Weighted clusters for the spin-1 bilinear-biquadratic model on the orthorhombic lattice, J = (1, 0.4, 0.6), b = 0.5

Spins 1 sit on the infinite orthorhombic lattice (a simple cubic lattice with one coupling for each axis). Its 3D cell has one site (A), and A(1,0,0) is A shifted by (1,0,0) cells. Each cell's three bonds form three symmetry classes:
class 1, J₁ = 1: A–A(1,0,0) (making chains)
class 2, J₂ = 0.4: A–A(0,1,0) (making chains)
class 3, J₃ = 0.6: A–A(0,0,1) (making chains)
H = Σ J [Sᵢ·Sⱼ + b (Sᵢ·Sⱼ)²] counts each bond once, with b = 0.5 and ħ = 1. Bound the ground-state energy per site, e.

Bounds are rounded outwards (lower ones down, upper ones up). Unless stated otherwise, gaps and percentages come from the printed numbers.

Let c₁, c₂, c₃ be the means of ⟨S·S⟩ over each class and q₁, q₂, q₃ those of ⟨(S·S)²⟩ over each class. Then e = c₁ + 0.4 c₂ + 0.6 c₃ + 0.5 q₁ + 0.2 q₂ + 0.3 q₃. One bond has S·S = −2, −1, 1 at total spin 0, 1, 2, with levels 0, −0.5, 1.5 in class 1; 0, −0.2, 0.6 in class 2; 0, −0.3, 0.9 in class 3. Term by term, e ≥ −0.5 − 0.2 − 0.3 = −1.0000.

Any state bounds e from above. These repeat a unit along the given cell vectors, perhaps with commuting or disjoint gates on top, so that interval arithmetic can evaluate them on the infinite lattice.
optimized unit | repeated by | e ≤
two unentangled spins | (1,1,0) (1,0,1) (0,1,1) | 10⁻⁶
one 10-site and one 6-site cluster | (2,2,0) (2,−1,1) (1,−1,−2) | −0.0826
one 10-site and one 4-site cluster joined by four 3-site and one 2-site gate | (2,−1,1) (1,2,−1) (1,−1,−2) | −0.1211

For Anderson's cluster bound, spread one cell's total couplings, 1 for c₁, 0.4 for c₂, 0.6 for c₃, 0.5 for q₁, 0.2 for q₂ and 0.3 for q₃, over the matching terms in a cluster, to make an operator W. Averaged over its symmetry copies, ⟨W⟩ = e in the ground state, so e ≥ λ for its lowest eigenvalue λ. The weights can be tuned, and other terms added with weights that cancel over equivalent places, since neither changes that average. These are five of 25 clusters tried with tuned weights, each the best trade-off of bound and simplicity in its size range, except IV, picked as a weaker contrast:
I, a square with two of its 16 neighbours: A, A(1,0,0), A(1,0,1), A(0,0,1), A(0,1,0), A(0,−1,0)
II, A with its six neighbours: A, A(0,0,1), A(0,0,−1), A(0,1,0), A(0,−1,0), A(1,0,0), A(−1,0,0)
III, a class-2 bond with six of its ten neighbours: A, A(0,1,0), A(−1,0,0), A(−1,1,0), A(1,0,0), A(1,1,0), A(0,0,1), A(0,0,−1)
IV, a hexagon with two of its 20 neighbours: A, A(1,0,0), A(1,1,0), A(1,1,1), A(0,1,1), A(0,0,1), A(0,1,0), A(1,0,1)
V, a class-1 bond with eight of its ten neighbours: A, A(1,0,0), A(−1,0,0), A(0,0,1), A(0,0,−1), A(1,0,1), A(1,0,−1), A(0,1,0), A(0,−1,0), A(2,0,0)

The table has certified lower bounds on e, with the number of free weights in brackets. The gap is from a row's best bound to the best trial state's energy, relative to 1.4544, that state's depth below the infinite-temperature energy 4/3.
cluster | sites | bonds by class | equal weights | tuned weights | added pair terms | added four-site terms | gap | seconds
I | 6 | 2+2+2 | −0.4390 | −0.3899 (4) | −0.3884 (6) | none free | 18% | 0.3
II | 7 | 2+2+2 | −0.2416 | none free | none free | none free | 8.3% | 0.2
III | 8 | 4+3+2 | −0.3644 | −0.2585 (4) | −0.2560 (8) | −0.2551 (16) | 9.2% | 1
IV | 8 | 4+4+4 | −0.3975 | none free | none free | none free | 19% | 0.1
V | 10 | 5+2+4 | −0.2907 | −0.2283 (8) | −0.2224 (22) | not run | 7.0% | 12
On V, tuned weights close 37% of the gap from −0.2907 and added pair terms 3.5%. The 7 sites of II beat the 8 of IV by 0.1559.

Number the sites of V from 1 to 10. Each row's terms share its weight evenly.
for | terms | equal weight | mean in a ground state of that W | tuned weight
c₁ | 1–2 | 0.2 | −0.913 | 0.437
c₁ | 1–3 | 0.2 | −1.146 | 0.398
c₁ | 2–10 | 0.2 | −1.228 | 0.069
c₁ | 4–6, 5–7 | 0.4 | −1.356 | 0.096
c₂ | 1–8, 1–9 | 0.4 | −1.146 | 0.4
c₃ | 1–4, 1–5 | 0.3 | −1.010 | 0.502
c₃ | 2–6, 2–7 | 0.3 | −1.167 | 0.098
q₁ | 1–2 | 0.1 | 1.854 | 0.2
q₁ | 1–3 | 0.1 | 2.026 | 0.187
q₁ | 2–10 | 0.1 | 2.021 | 0.042
q₁ | 4–6, 5–7 | 0.2 | 2.145 | 0.071
q₂ | 1–8, 1–9 | 0.2 | 2.026 | 0.2
q₃ | 1–4, 1–5 | 0.15 | 1.942 | 0.226
q₃ | 2–6, 2–7 | 0.15 | 2.031 | 0.074
Equal weights let c₁ be −1.356 on 4–6 but −0.913 on the equivalent 1–2. Tuning gives these two terms the weights 0.048 and 0.44, and both means become −1.204 in a mixture of the tuned W's lowest states. For total Sᶻ = 0, 1, 2, 3, 4, W's lowest levels are −0.2283, −0.2283, −0.2283, −0.2278, −0.2256, and no other sector goes below the least of them. With these rounded weights, interval Cholesky factorization proves W ≥ −0.2284, so e ≥ −0.2284. The table's −0.2283 comes from a separate certificate, with the weights tuned to seven decimals.

That optimum still tells apart operators that the lattice makes equivalent. Added terms equalize the sets (a), (b) and (c) in turn, each the best of up to four tried, using seven of the 14 further free weights.
set | added terms | mean just before its turn | weight
(a) | S·S on 1–6, 1–7 | 0.919 | −0.068
(a) | S·S on 2–4, 2–5 | 0.919 | 0.029
(a) | S·S on 3–4, 3–5 | 0.961 | 0.048
(a) | S·S on 6–10, 7–10 | 0.843 | −0.009
(b) | (S·S)² on 1–6, 1–7 | 1.045 | 0.113
(b) | (S·S)² on 2–4, 2–5 | 1.047 | 0.049
(b) | (S·S)² on 3–4, 3–5 | 1.027 | −0.139
(b) | (S·S)² on 6–10, 7–10 | 1.030 | −0.023
(c) | S·S on 1–10 | 0.874 | −0.028
(c) | S·S on 2–3 | 0.907 | 0.028
The 14 earlier weights are now 0.466, 0.382, 0.059, 0.093, 0.4, 0.511, 0.089, 0.221, 0.16, 0.051, 0.068, 0.2, 0.217, 0.083. With this rounding, W ≥ −0.2235, so e ≥ −0.2235, a gain of 0.0049. With unrounded weights, the three steps bring 53%, 35% and 11% of the gain (99% in all, owing to rounding). The table's −0.2224 comes from a separate certificate, with all 22 free weights tuned to seven decimals.

The best lower bound is the table's entry for V with added pair terms, whose certificate isn't printed. So −0.2224 ≤ e ≤ −0.1211, which is 0.1211 to 0.2224 below the unentangled state's 0. Diagonalizing 11 sites with periods (2,1,0) (1,−1,−2) (0,2,−1) gives an uncertified 0.0059, which the upper bound rules out for the infinite lattice.
uncertified mean | optimum of cluster V | best trial state | difference × coefficient in e
c₁ | −1.2051 | −1.1737 | 0.0314
c₂ | −1.0217 | −0.8606 | 0.0644
c₃ | −1.0847 | −1.0259 | 0.0353
q₁ | 2.0801 | 2.0797 | −0.0002
q₂ | 1.9652 | 1.8801 | −0.0170
q₃ | 2.0304 | 1.9885 | −0.0126
The last column adds up to 0.1013, which is cluster V's gap.

Reusing cluster II, without added terms, at other values of b gives these bounds, beside some of its uncertified means:
b | e ≥ | q₁ | q₂ | q₃
−0.1 | −2.8257 | 2.40 | 2.01 | 2.13
0.1 | −1.9377 | 2.32 | 2.01 | 2.11
0.3 | −1.0731 | 2.21 | 1.99 | 2.07
0.7 | 0.3596 | 1.13 | 1.54 | 1.53
0.9 | 0.8706 | 1.08 | 1.40 | 1.37
1.3 | 1.7223 | 1.00 | 1.03 | 1.03
Used as a trial state at another b, the original ground state has energy e + (q₁ + 0.4 q₂ + 0.6 q₃)(b − 0.5), which can't be below that row's bound. Since e ≤ −0.1211, b = 0.9 gives q₁ + 0.4 q₂ + 0.6 q₃ ≥ (0.8706 + 0.1211)/0.4 ≥ 2.479 and b = −0.1 gives q₁ + 0.4 q₂ + 0.6 q₃ ≤ (−2.8257 + 0.1211)/(−0.6) ≤ 4.508.